A sum of squares for free fermions on an infinite orthogonal-dimer chain

The c are fermion operators, and n = c†c. The number of particles is free. H is the sum of h over all shifts of the site numbers by multiples of 4. Enclose the ground-state energy per cell, e₀, for
  h = n₁ + n₂ + n₃ − 2n₄ − (2c†₁c₂ + 2c†₁c₃ + 2c†₂c₃ + 2c†₂c₄ + 2c†₃c₄ + 2c†₄c₅ + h.c.)

Bounds are rounded outwards (lower ones down, upper ones up). Percentages come from the rounded numbers as printed.

The aim is to write the energy as a constant plus squares A†A, whose means cannot be negative. H is unchanged by complex conjugation and shifts. Average the ground state over the group that these generate, and write ≃ between operators that then have equal means. Then h ≃ n₁ + n₂ + n₃ − 2n₄ − 4c†₁c₂ − 4c†₁c₃ − 4c†₂c₃ − 4c†₂c₄ − 4c†₃c₄ − 4c†₄c₅. Take
  A₁ = c₁ − 2c₄ + 8c₅ − 4c₆ − 4c₇ + 2c₈
    A₁†A₁ = n₁ + 4n₄ + 64n₅ + 16n₆ + 16n₇ + 4n₈ − (2c†₁c₄ − 8c†₁c₅ + 4c†₁c₆ + 4c†₁c₇ − 2c†₁c₈ + 16c†₄c₅ − 8c†₄c₆ − 8c†₄c₇ + 4c†₄c₈ + 32c†₅c₆ + 32c†₅c₇ − 16c†₅c₈ − 16c†₆c₇ + 8c†₆c₈ + 8c†₇c₈ + h.c.) ≃ 65n₁ + 16n₂ + 16n₃ + 8n₄ − 64c†₁c₂ − 64c†₁c₃ + 28c†₁c₄ + 16c†₁c₅ − 8c†₁c₆ − 8c†₁c₇ + 4c†₁c₈ + 32c†₂c₃ − 16c†₂c₄ − 16c†₃c₄ − 32c†₄c₅ + 16c†₄c₆ + 16c†₄c₇ − 8c†₄c₈
  A₂ = 2c₁ − 3c₂ − 3c₃ + 4c₄ − 4c₅
    A₂†A₂ = 4n₁ + 9n₂ + 9n₃ + 16n₄ + 16n₅ − (6c†₁c₂ + 6c†₁c₃ − 8c†₁c₄ + 8c†₁c₅ − 9c†₂c₃ + 12c†₂c₄ − 12c†₂c₅ + 12c†₃c₄ − 12c†₃c₅ + 16c†₄c₅ + h.c.) ≃ 20n₁ + 9n₂ + 9n₃ + 16n₄ − 12c†₁c₂ − 12c†₁c₃ + 16c†₁c₄ − 16c†₁c₅ + 18c†₂c₃ − 24c†₂c₄ + 24c†₂c₅ − 24c†₃c₄ + 24c†₃c₅ − 32c†₄c₅
  A₃ = c₂ − c₃
    A₃†A₃ = n₂ + n₃ − (c†₂c₃ + h.c.) ≃ n₂ + n₃ − 2c†₂c₃
  A₄ = 4c†₁ + 6c†₂ + 6c†₃ + 9c†₄ + 2c†₅
    A₄†A₄ = 173 − 16n₁ − 36n₂ − 36n₃ − 81n₄ − 4n₅ − (24c†₁c₂ + 24c†₁c₃ + 36c†₁c₄ + 8c†₁c₅ + 36c†₂c₃ + 54c†₂c₄ + 12c†₂c₅ + 54c†₃c₄ + 12c†₃c₅ + 18c†₄c₅ + h.c.) ≃ 173 − 20n₁ − 36n₂ − 36n₃ − 81n₄ − 48c†₁c₂ − 48c†₁c₃ − 72c†₁c₄ − 16c†₁c₅ − 72c†₂c₃ − 108c†₂c₄ − 24c†₂c₅ − 108c†₃c₄ − 24c†₃c₅ − 36c†₄c₅
  A₅ = 2c†₁ − 4c†₄ − 5c†₅ − 2c†₆ − 2c†₇ + c†₈
    A₅†A₅ = 54 − 4n₁ − 16n₄ − 25n₅ − 4n₆ − 4n₇ − n₈ + (8c†₁c₄ + 10c†₁c₅ + 4c†₁c₆ + 4c†₁c₇ − 2c†₁c₈ − 20c†₄c₅ − 8c†₄c₆ − 8c†₄c₇ + 4c†₄c₈ − 10c†₅c₆ − 10c†₅c₇ + 5c†₅c₈ − 4c†₆c₇ + 2c†₆c₈ + 2c†₇c₈ + h.c.) ≃ 54 − 29n₁ − 4n₂ − 4n₃ − 17n₄ − 20c†₁c₂ − 20c†₁c₃ + 26c†₁c₄ + 20c†₁c₅ + 8c†₁c₆ + 8c†₁c₇ − 4c†₁c₈ − 8c†₂c₃ + 4c†₂c₄ + 4c†₃c₄ − 40c†₄c₅ − 16c†₄c₆ − 16c†₄c₇ + 8c†₄c₈
Let W = A₁†A₁ + A₂†A₂ + 51A₃†A₃ + A₄†A₄ + A₅†A₅, and compare it with the energy term by term:
operator | coefficient in W | in 36h
c†₁c₂ | −64 − 12 − 48 − 20 = −144 | −144
c†₁c₃ | −64 − 12 − 48 − 20 = −144 | −144
c†₂c₃ | 32 + 18 + 51·(−2) − 72 − 8 = −132 | −144
c†₂c₄ | −16 − 24 − 108 + 4 = −144 | −144
c†₃c₄ | −16 − 24 − 108 + 4 = −144 | −144
c†₄c₅ | −32 − 32 − 36 − 40 = −140 | −144
n₁ | 65 + 20 − 20 − 29 = 36 | 36
n₂ | 16 + 9 + 51 − 36 − 4 = 36 | 36
n₃ | 16 + 9 + 51 − 36 − 4 = 36 | 36
n₄ | 8 + 16 − 81 − 17 = −74 | −72
c†₁c₄ | 28 + 16 − 72 + 26 = −2 | 0
c†₁c₅ | 16 − 16 − 16 + 20 = 4 | 0
c†₁c₆ | −8 + 8 = 0 | 0
c†₁c₇ | −8 + 8 = 0 | 0
c†₁c₈ | 4 − 4 = 0 | 0
c†₄c₆ | 16 − 16 = 0 | 0
c†₄c₇ | 16 − 16 = 0 | 0
c†₄c₈ | −8 + 8 = 0 | 0
c†₂c₅ | 24 − 24 = 0 | 0
c†₃c₅ | 24 − 24 = 0 | 0
1 | 173 + 54 = 227 | 0
So 36h ≃ W − 227 + 2n₄ + 2c†₁c₄ − 4c†₁c₅ − 12c†₂c₃ − 4c†₄c₅. As ⟨W⟩ ≥ 0 and products of n's have means in [0, 1] and the other terms in [−½, ½], e₀ ≥ (−227 − 1 − 2 − 6 − 2)/36 = −119/18 ≥ −6.6112.

For an upper bound, take the state (unnormalized; a ket lists its sites' occupations, and its own creation operators stand in the order of those sites), repeated every four sites:
  2|1100⟩ + 2|1010⟩ + 5|1001⟩ + 4|0101⟩ + 4|0011⟩ on sites 1, 2, 3 and 4, with ⟨c†₁c₂⟩ = ⟨c†₁c₃⟩ = ⟨c†₂c₃⟩ = ⟨n₂⟩ = ⟨n₃⟩ = 4/13, ⟨c†₂c₄⟩ = ⟨c†₃c₄⟩ = 2/13, ⟨n₁⟩ = 33/65, ⟨n₄⟩ = 57/65
The blocks are created one after another. Between two of them, hopping has mean 0, and densities are independent. This gives −12·(4/13) − 8·(2/13) = −64/13 from the hopping and 33/65 + 2·(4/13) − 2·(57/65) = −41/65 from the site terms. So ⟨h⟩ = −361/65 ≤ −5.5538.

Hence −6.6112 ≤ e₀ ≤ −5.5538, a gap of 21% of the energy that the trial state gains by hopping (4.923). A ring of 12 sites gives −6.248 (uncertified).